Consistent marginals for the spin-1 Heisenberg ladder with second-neighbour leg bonds

Each cell n ∈ ℤ has spins aₙ and bₙ of length 1 (ħ = 1), and

H = Σₙ [aₙ·aₙ₊₁ + bₙ·bₙ₊₁ + 2 aₙ·bₙ + 0.75 (aₙ·aₙ₊₂ + bₙ·bₙ₊₂)].

Bound the ground-state energy per cell, e, by requiring a cluster's density matrix to look translation invariant.

Gaps and percentages come from the printed, rounded numbers, unless stated otherwise.

On the consecutive sites b₁, a₂, b₂, a₃, b₃, a₄ (written b₁…a₄), sharing each term equally among its copies gives

K = (1/2) (a₂·a₃ + a₃·a₄ + b₁·b₂ + b₂·b₃) + a₂·b₂ + a₃·b₃ + (3/4) (a₂·a₄ + b₁·b₃),

whose translates add up to H. The lowest sectors of K begin at −5.9714 for total spin 0 (15 multiplets), −5.689 for 1 (36) and −5.227 for 2 (40). So e ≥ −5.972 (bounds are verified and rounded outwards). Averaged over translations, the true state has the same reduced density matrix (marginal) on b₁…a₃ and b₂…a₄, and minimizing ⟨K⟩ under that condition raises the bound to −5.713. To see what matters, each row below requires one more operator to have the same mean on all its copies in the cluster. Each was picked for its gain and simplicity, from up to 13 tried at that step.

operator | copies' means in the previous optimal density matrix | e ≥ | part of the full gain so far | lost if only this row is dropped (from unrounded values)
bₙ·aₙ₊₁ | 0.70, −0.15, 0.70 | −5.789 | 71% | 9%
{bₙ·aₙ, aₙ·aₙ₊₁} (anticommutator) | 1.02, 1.87 | −5.759 | 82% | 0.9%
bₙ·bₙ₊₁ | −0.66, −0.41 | −5.729 | 94% | 3%
aₙ·aₙ₊₁ | −0.557, −0.613 | −5.721 | 97% | 3%
{bₙ·bₙ₊₁, bₙ₊₁·aₙ₊₁} (anticommutator) | 1.39, 1.29 | −5.719 | 98% | 0.9%
(bₙ·aₙ₊₁)² | 1.100, 1.075, 1.100 | −5.718 | 98% | 0.6%

The multipliers of these conditions add terms that cancel between translates. Rounded, they give the certificate

K′ = 0.78 a₂·a₃ + 0.22 a₃·a₄ + 0.22 b₁·b₂ + 0.78 b₂·b₃ + a₂·b₂ + a₃·b₃ + 0.75 a₂·a₄ + 0.75 b₁·b₃ − 0.34 b₁·a₂ + 0.68 b₂·a₃ − 0.34 b₃·a₄ − 0.04 {b₂·a₂, a₂·a₃} + 0.04 {b₃·a₃, a₃·a₄} + 0.04 {b₁·b₂, b₂·a₂} − 0.04 {b₂·b₃, b₃·a₃} + 0.06 (b₁·a₂)² − 0.12 (b₂·a₃)² + 0.06 (b₃·a₄)².

The lowest sectors of K′ begin at −5.735 for total spin 0, −5.694 for 1 and −5.508 for 2. So e ≥ −5.735. The last row's −5.718 uses the multipliers before rounding, and the full −5.713 uses all the conditions, in separate certificates.

Matrix-product states of bond dimension χ give e ≤ −4.513 (χ = 2), −4.818 (χ = 4), −4.947 (χ = 8), −5.092 (χ = 16) and −5.113 (χ = 32). The best product state found has −3.833, so the correlation energy is about 1.280. The table's three lower bounds impose no condition, equal means for the terms of H, and equal marginals. The gap from the third to −5.113 is given relative to the correlation energy.

best cluster tried of each length | states | no condition | terms of H | marginals | gap | time
b₁…a₄ | 729 | −5.972 | −5.747 | −5.713 | 47% | 0.2 s
a₁…a₄ | 2187 | −5.675 | −5.590 | −5.399 | 22% | 0.8 s
b₁…a₅ | 6561 | −5.565 | −5.450 | −5.359 | 19% | 9 s

Hence −5.359 ≤ e ≤ −5.113. The lower bound comes from the marginals on b₁…a₅, by a separate certificate that is not printed. On b₁…a₅, operators outside H close 27% of the gap left at −5.450.

uncertified mean (a selection) | optimum on 6 spins | on 8 | trial state
aₙ·aₙ₊₁ | −0.589 | −0.228 | −0.446
bₙ·bₙ₊₁ | −0.589 | −0.228 | −0.446
aₙ·bₙ | −1.651 | −1.633 | −1.716
aₙ·aₙ₊₂ | −0.822 | −1.090 | −0.527
bₙ·bₙ₊₂ | −0.822 | −1.090 | −0.527
bₙ·aₙ₊₁ | 0.432 | 0.193 | 0.379
{bₙ·aₙ, aₙ·aₙ₊₁} | 1.407 | 0.554 | 1.156
{bₙ·bₙ₊₁, bₙ₊₁·aₙ₊₁} | 1.407 | 0.554 | 1.156

The optimum has entropy 1.20 bits on b₁…a₄ but 3.35 on b₁…a₃, a drop that no translation-invariant state can have. On b₁…a₅ the drop is 1.5 bits.

With coefficient g on O = aₙ·aₙ₊₂ + bₙ·bₙ₊₂, equal marginals within a₁…a₄ and freshly optimized trial states with χ ≤ 16 give:

g | e ≥ | e ≤ | product state | gap | ⟨O⟩ at the optimum | in the trial state
0.375 | −5.010 | −4.938 | −3.417 | 4.7% | −0.019 | 0.230
0.75 | −5.399 | −5.092 | −3.833 | 24% | −2.156 | −0.990
1.125 | −6.406 | −5.595 | −4.472 | 72% | −3.040 | −1.595
1.5 | −7.597 | −6.326 | −5.167 | 110% | −3.289 | −2.135
2.25 | −10.180 | −8.049 | −6.611 | 148% | −3.569 | −2.398